Building Bazley's bound for ¹A₁′, ³E′ and ¹E′ in He₄⁶⁺ (centred triangle, R = 0.8 bohr)

Two electrons move in the continuum around fixed nuclei: He(2), He(3) and He(4) form an equilateral triangle, at a distance R from He(1) at its centre, where R = 0.8. In atomic units Ĥ = h₁ + h₂ + 1/r₁₂, with h = −∇²/2 − 2/r_He(1) − 2/r_He(2) − 2/r_He(3) − 2/r_He(4). Energies omit the nuclear repulsion, 3·4/0.8 + 3·4/1.386 ≈ 23.66. The point group is D3h, with He(1) at (0, 0, 0), He(2) at (0.80, 0, 0), He(3) at (−0.40, 0.69, 0) and He(4) at (−0.40, −0.69, 0). In each of the sectors ¹A₁′ (totally symmetric), ³E′ (transforming like x) and ¹E′, the levels are E₀ ≤ E₁ ≤ …, with each multiplet counted once. Which configurations carry the lower bound on E₀?

Bounds are rounded outwards (lower ones down, upper ones up). Gaps and percentages come from the printed numbers.

The states of h below −2.35 are counted by the eigenvalues above 1 of its Birman–Schwinger kernel. Expanding that in 1540 Sturmians, with a bound on the rest, shows that eigenvalue number 15 is at most 0.954, so there are only 14: 4×a₁′ + 3×e′ + 2×a₂″ + e″. Gaussian orbitals |i⟩ approximate those, and 2×e′ + 2×a₁′ + e″ + a₂″ more, marked °, allow for correlation. Bounds on their residuals prove h ≥ Σ eᵢ|i⟩⟨i| − 2.35(1 − P), where P projects on all 23. These are the main ones used below, with their radius about the centre of charge, their mean inverse distance from each kind of centre (which shows where they sit) and their e:

orbital | √⟨r²⟩ | ⟨1/r_He(1)⟩ | ⟨1/r_He(2)⟩ | e
1a₁′ | 0.661 | 2.34 | 1.29 | −9.286
1e′ | 0.981 | 1.23 | 1.34 | −6.493
2a₁′ | 1.31 | 1.47 | 0.97 | −4.562
2e′ | 1.4 | 0.85 | 0.87 | −3.685
3a₁′ | 1.6 | 0.76 | 0.76 | −3.274
3e′ | 2.1 | 0.65 | 0.62 | −2.929
4a₁′ | 2.4 | 0.69 | 0.56 | −2.466
4e′° | 1.5 | 1.00 | 1.07 | −1.758
5a₁′° | 1.5 | 1.29 | 1.09 | −1.740
5e′° | 1.6 | 1.35 | 0.99 | −1.062

Without repulsion a configuration has its bare energy, the sum of its e. A state with an electron outside P is only known to lie above −9.286 − 2.35 = −11.636, a ceiling on every bound from these orbitals. Bazley's projection restores part of the repulsion: by Cauchy–Schwarz, 1/r₁₂ is at least the operator that is (Q r₁₂ Q)⁻¹ on a set Q of configurations and 0 elsewhere, so that replacement lowers every level. A bound is set either by an eigenvalue of the matrix inside Q or by something left outside. Q starts from the lowest configuration. Each later step adds the lowest one outside if that holds the bound down, and otherwise the one that gains most at that step. The first few give a certificate: with their bare energies D on a diagonal and a rounded matrix M ≥ Q r₁₂ Q, completing squares in D + M⁻¹ − x leaves as many negative ones as there are eigenvalues below x. That is done with the exact M⁻¹ and shown rounded, without terms under 0.0005, and rounding M and x can leave it a little below the table's row for the same configurations. The conclusions use each table's last row, and not these short certificates.

¹A₁′ has 6·7/2 (a₁′⊗a₁′) + 5·6/2 (e′⊗e′) + 3·4/2 (a₂″⊗a₂″) + 2·3/2 (e″⊗e″) = 45 configurations. From above, 256 correlated Gaussians give −17.1277, which leaves 1.4443 to recover from bare (1a₁′)².

added to Q | its bare energy | bound set by | E₀ ≥ | recovered
(1a₁′)² | −9.286 − 9.286 = −18.572 | Q's matrix | −17.398 | 81.3%
1a₁′ 2a₁′ | −9.286 − 4.562 = −13.848 | Q's matrix | −17.333 | 85.8%
(1e′)² | −6.493 − 6.493 = −12.986 | Q's matrix | −17.303 | 87.9%
1e′ 3e′ | −6.493 − 2.929 = −9.422 | Q's matrix | −17.294 | 88.5%
1e′ 5e′° | −6.493 − 1.062 = −7.555 | Q's matrix | −17.280 | 89.5%
1a₁′ 5a₁′° | −9.286 − 1.740 = −11.026 | Q's matrix | −17.272 | 90.0%
1a₁′ 4a₁′ | −9.286 − 2.466 = −11.752 | Q's matrix | −17.264 | 90.6%
all 45 |  | Q's matrix | −17.199 | 95.1%

For the first three, with x = −17.305:

rows of M | rows of M⁻¹, to four decimals | diagonal of D + M⁻¹ − x
0.852  −0.265  0.205 | 1.2863  0.2242  −0.1780 | 0.0193
−0.265  1.305  −0.271 | 0.2242  0.8452  0.1606 | 4.3022
0.205  −0.271  1.140 | −0.1780  0.1606  0.9474 | 5.2664

The quadratic form is about 5.266(v₃ − 0.034v₁ + 0.030v₂)² + 4.297(v₂ + 0.053v₁)² + 0.0010v₁². Outside Q nothing is below 1a₁′ 3a₁′ at −12.560, so E₀ ≥ −17.305, against the table's −17.303.

³E′ has 6·5 (a₁′⊗e′) + 5·4/2 (e′⊗e′) + 3·2 (a₂″⊗e″) + 2·1/2 (e″⊗e″) = 47 configurations. From above, 256 correlated Gaussians give −14.8751, which leaves 0.9039 to recover from bare 1a₁′ 1e′.

added to Q | its bare energy | bound set by | E₀ ≥ | recovered
1a₁′ 1e′ | −9.286 − 6.493 = −15.779 | Q's matrix | −14.973 | 89.2%
1e′ 2a₁′ | −6.493 − 4.562 = −11.055 | Q's matrix | −14.946 | 92.2%
1a₁′ 3e′ | −9.286 − 2.929 = −12.215 | Q's matrix | −14.937 | 93.2%
1a₁′ 5e′° | −9.286 − 1.062 = −10.348 | Q's matrix | −14.926 | 94.4%
1e′ 2e′ | −6.493 − 3.685 = −10.178 | Q's matrix | −14.921 | 94.9%
1e′ 4e′° | −6.493 − 1.758 = −8.251 | Q's matrix | −14.917 | 95.4%
1e′ 4a₁′ | −6.493 − 2.466 = −8.959 | Q's matrix | −14.914 | 95.7%
all 47 |  | Q's matrix | −14.890 | 98.4%

For the first three, with x = −14.938:

rows of M | rows of M⁻¹, to four decimals | diagonal of D + M⁻¹ − x
1.240  −0.274  −0.192 | 0.8478  0.1367  0.0721 | 0.0068
−0.274  1.644  0.106 | 0.1367  0.6323  −0.0198 | 4.5153
−0.192  0.106  2.057 | 0.0721  −0.0198  0.4939 | 3.2169

The quadratic form is about 4.515(v₂ + 0.030v₁ − 0.004v₃)² + 3.217(v₃ + 0.023v₁)² + 0.0010v₁². Outside Q nothing is below 1a₁′ 2e′ at −12.971, so E₀ ≥ −14.938, against the table's −14.937.

¹E′ has 6·5 (a₁′⊗e′) + 5·6/2 (e′⊗e′) + 3·2 (a₂″⊗e″) + 2·3/2 (e″⊗e″) = 54 configurations. From above, 256 correlated Gaussians give −14.5030, which leaves 1.2760 to recover from bare 1a₁′ 1e′.

added to Q | its bare energy | bound set by | E₀ ≥ | recovered
1a₁′ 1e′ | −9.286 − 6.493 = −15.779 | Q's matrix | −14.726 | 82.5%
1a₁′ 3e′ | −9.286 − 2.929 = −12.215 | Q's matrix | −14.698 | 84.7%
1a₁′ 5e′° | −9.286 − 1.062 = −10.348 | Q's matrix | −14.657 | 87.9%
(1e′)² | −6.493 − 6.493 = −12.986 | Q's matrix | −14.637 | 89.5%
1e′ 2e′ | −6.493 − 3.685 = −10.178 | Q's matrix | −14.624 | 90.5%
1e′ 4e′° | −6.493 − 1.758 = −8.251 | Q's matrix | −14.614 | 91.3%
1e′ 3a₁′ | −6.493 − 3.274 = −9.767 | Q's matrix | −14.609 | 91.7%
all 54 |  | Q's matrix | −14.574 | 94.4%

For the first three, with x = −14.658:

rows of M | rows of M⁻¹, to four decimals | diagonal of D + M⁻¹ − x
0.950  −0.246  −0.177 | 1.1415  0.1910  0.2115 | 0.0205
−0.246  2.042  −0.516 | 0.1910  0.5711  0.2312 | 3.0141
−0.177  −0.516  1.421 | 0.2115  0.2312  0.8140 | 5.1240

The quadratic form is about 5.124(v₃ + 0.041v₁ + 0.045v₂)² + 3.004(v₂ + 0.060v₁)² + 0.0008v₁². Outside Q nothing is below (1e′)² at −12.986, so E₀ ≥ −14.658, against the table's −14.657.

Taking out of the full Q every configuration with an orbital of one symmetry lowers the bounds by:

orbitals | ¹A₁′ | ³E′ | ¹E′
a₁′ | 1.373 (to bare (1a₁′)²) | 0.889 (to bare 1a₁′ 1e′) | 1.205 (to bare 1a₁′ 1e′)
e′ | 0.068 | 0.889 (to bare 1a₁′ 1e′) | 1.205 (to bare 1a₁′ 1e′)
a₂″ | 0.018 | 0.003 | 0.013
e″ | 0.002 | 0.003 | 0.013

The full bounds took 12 s. In the vector that attains each (uncertified), the slack comes from the projected repulsion and from replacing h by e. Those two parts reach from the unrounded bound up to that vector's own true energy, and so need not add up to the gap to the Gaussians' upper bound. That gap is also given relative to the ionization energy (the ion's ground energy, from a separate trial function, less this level's upper bound: −9.285 + 17.127 = 7.842 for ¹A₁′, −9.285 + 14.875 = 5.590 for ³E′, −9.285 + 14.503 = 5.218 for ¹E′).

sector | leading weights | true − projected repulsion | ⟨h₁ + h₂⟩ − bare | gap
¹A₁′ | (1a₁′)² 0.989, 1a₁′ 2a₁′ 0.0062, (1e′)² 0.0024 | 1.3940 − 1.3164 = 0.0776 | 0.0023 | 0.0713 (0.91%)
³E′ | 1a₁′ 1e′ 0.996, 1e′ 2a₁′ 0.0015, 1a₁′ 3e′ 0.0010 | 0.8846 − 0.8722 = 0.0124 | 0.0026 | 0.0149 (0.27%)
¹E′ | 1a₁′ 1e′ 0.985, (1e′)² 0.0060, 1a₁′ 3e′ 0.0048 | 1.2278 − 1.1506 = 0.0772 | 0.0050 | 0.0710 (1.4%)